Is there a gap in a qubit chain with the moves 100 ↔ 110 and 101 ↔ 111?

Each site of an infinite chain has the states |0⟩, |1⟩, and H = Σhᵢ, where hᵢ acts on 3 consecutive sites as P₁ + P₂ + P₃, with orthogonal projectors on
P₁: |100⟩ − |110⟩
P₂: 2|101⟩ − 3|111⟩
P₃: |011⟩
Bound Δ, the infimum of the positive spectrum over all finite defects and domain walls between zero-energy states.

All bounds are rounded outwards (lower ones down, upper ones up). The percentage width comes from the printed bounds, as does the percentage after “at least”, which is rounded down.

Up to period 3, the repeating pattern on which no term acts is 0.

Upper bounds. H maps a finite defect in such patterns only to other shapes and positions of it, and any positive level among these is at least Δ. A search of hundreds of defects for low levels gave this example:
- …000 1 000… reaches more than 1000 shapes. Keeping 3, 10, 40, 200, 1000 of them, always adding the narrowest neighbour (widths up to 3, 5, 7, 9, 11), and minimizing ⟨H²⟩/⟨H⟩, which ignores zero modes, gives Δ ≤ 0.345, 0.33424, 0.333937, 0.333934, 0.333934.

On 4 sites, h₁+h₂ splits the strings on which it acts into connected classes:
0011: 1
0100 0110: [[1,−1], [−1,3]]/2, characteristic polynomial 2x² − 4x + 1, eigenvalues (2 − √2)/2, (2 + √2)/2
0101 0111: [[4,−6], [−6,22]]/13, characteristic polynomial 13x² − 26x + 4, eigenvalues (13 − 3√13)/13, (13 + 3√13)/13
1000 1010 1100 1110: [[13,0,−13,0], [0,8,0,−12], [−13,0,26,−13], [0,−12,−13,31]]/26, characteristic polynomial x(x − 1)(52x² − 104x + 21), eigenvalues 0, (26 − √403)/26, 1, (26 + √403)/26
1001 1011 1101 1111: [[13,0,−13,0], [0,34,0,−12], [−13,0,21,−12], [0,−12,−12,36]]/26, characteristic polynomial 169x⁴ − 676x³ + 855x² − 358x + 18, eigenvalues 0.0579, 0.769, 1.23, 1.94

On 5 sites, h₁+h₂+h₃ has these lowest classes:
00100 00110: [[1,−1], [−1,3]]/2, characteristic polynomial 2x² − 4x + 1, eigenvalues (2 − √2)/2, (2 + √2)/2
00101 00111: [[4,−6], [−6,22]]/13, characteristic polynomial 13x² − 26x + 4, eigenvalues (13 − 3√13)/13, (13 + 3√13)/13
01000 01010 01100 01110: [[13,0,−13,0], [0,8,0,−12], [−13,0,52,−13], [0,−12,−13,57]]/26, characteristic polynomial 52x⁴ − 260x³ + 375x² − 147x + 16, eigenvalues 0.187, 0.346, 1.76, 2.70
10000 10010 10100 10110 11000 11010 11100 11110: [[13,0,0,0,−13,0,0,0], [0,13,0,0,0,−13,0,0], [0,0,21,−13,0,0,−12,0], [0,0,−13,47,0,0,0,−12], [−13,0,0,0,26,0,−13,0], [0,−13,0,0,0,21,0,−12], [0,0,−12,0,−13,0,44,−13], [0,0,0,−12,0,−12,−13,49]]/26, eigenvalues 0.0549, 0.125, 0.398, 1, …
10001 10011 10101 10111 11001 11011 11101 11111: [[13,0,0,0,−13,0,0,0], [0,39,0,0,0,−13,0,0], [0,0,16,−12,0,0,−12,0], [0,0,−12,52,0,0,0,−12], [−13,0,0,0,26,0,−13,0], [0,−13,0,0,0,47,0,−12], [0,0,−12,0,−13,0,39,−12], [0,0,0,−12,0,−12,−12,54]]/26, eigenvalues 0.0739, 0.307, 1, 1.10, …

A short certificate, checked exactly, is M = 0.02{h₁,h₂} + 0.15{h₂,h₃} + 0.31{h₃,h₄} + 0.52{h₄,h₅} + 0.1{h₁,h₃} + 0.35{h₂,h₄} + 0.55{h₃,h₅} + 0.8{h₁,h₄} + 0.2{h₂,h₅} + {h₁,h₅} + ΣᵢΣ_P aᵢ(P) Pᵢ ≥ 0, where h = ΣP:
projector | a₁, a₂, a₃, a₄, a₅ | 1 − Σa
P₁ | 0.02, 0.08, 0.19, 0.23, 0.29 | 0.19
P₂ | 0, 0.05, 0, 0.3, 0.46 | 0.19
P₃ | −0.01, 0.1, 0.23, 0.48, 0.01 | 0.19
The anticommutators have total weight 1 at each distance up to 4, as in H², and farther terms commute and have products ≥ 0. So the translates of M add up to at most H² − 0.19H, and Δ ≥ 0.19.

Lower bounds. Let εₘ be the least nonzero level of m consecutive terms with open ends. Terms more than 2 apart commute, so their products are ≥ 0, and ‖h‖ ≤ 1. Squaring the block and adding its translates, as Knabe did, then gives Δ ≥ (mεₘ − 2²)/(m − 2), which no length below makes positive. More flexibly, a semidefinite program makes Σᵢⱼhᵢhⱼ/(m − |i − j|) − γΣhᵢ/m + Y⊗1 − 1⊗Y ≥ 0 on the block, where Y acts on the excited states of m − 1 terms, within each class of strings that they connect. Over all translates Y cancels and only distant products are missing, so H² ≥ γH and Δ ≥ γ.
m | largest matrix | εₘ ≥ | in the class of | unknowns in Y | γ | seconds
3 | 8 | 0.0549 | 10000 | 23 | 0.153 | 0.06
4 | 16 | 0.0787 | 100000 | 99 | 0.3314 | 0.1
5 | 32 | 0.1050 | 1000000 | 371 | 0.33378 | 0.2
6 | 64 | 0.1098 | 10000000 | 1427 | 0.333926 | 2
7 | 128 | 0.1103 | 100000000 | – | not run | 0.06
8 | 256 | 0.1104 | 1000000000 | – | not run | 0.1

What mattered at m = 6. Each version of that inequality is limited by a worst block state (uncertified), whose products at distance 0, 1, … add up to about the best γ, in units of its energy. With Y = 0 it has 21, 46, 27, 5, 1, ≈0% of its energy on successive terms, whereas Y forces equal shares.
version | % of its energy in the leading parts of h | products by distance | γ
Y = 0 | P₁: 80, P₂: 12, P₃: 8 | 1.000, −1.153, 0.096, 0.016, 0.001, ≈0 | none
no products beyond distance 2 | P₁: 61, P₃: 38, P₂: 1 | 1.000, −0.793, 0.098 | 0.305
full | P₁: 67, P₃: 33, the rest: <1 | 1.000, −0.823, 0.138, 0.017, 0.001, 0.0001 | 0.333926

So 0.333926 ≤ Δ ≤ 0.333934, a width of 0.0024% of the upper bound. The level ε₈ ≤ 0.1105, with 21, 45, 28, 5, 1, <1, ≈0, ≈0% of its energy on successive terms, lies at least 66% below Δ: the ends put it inside the bulk gap.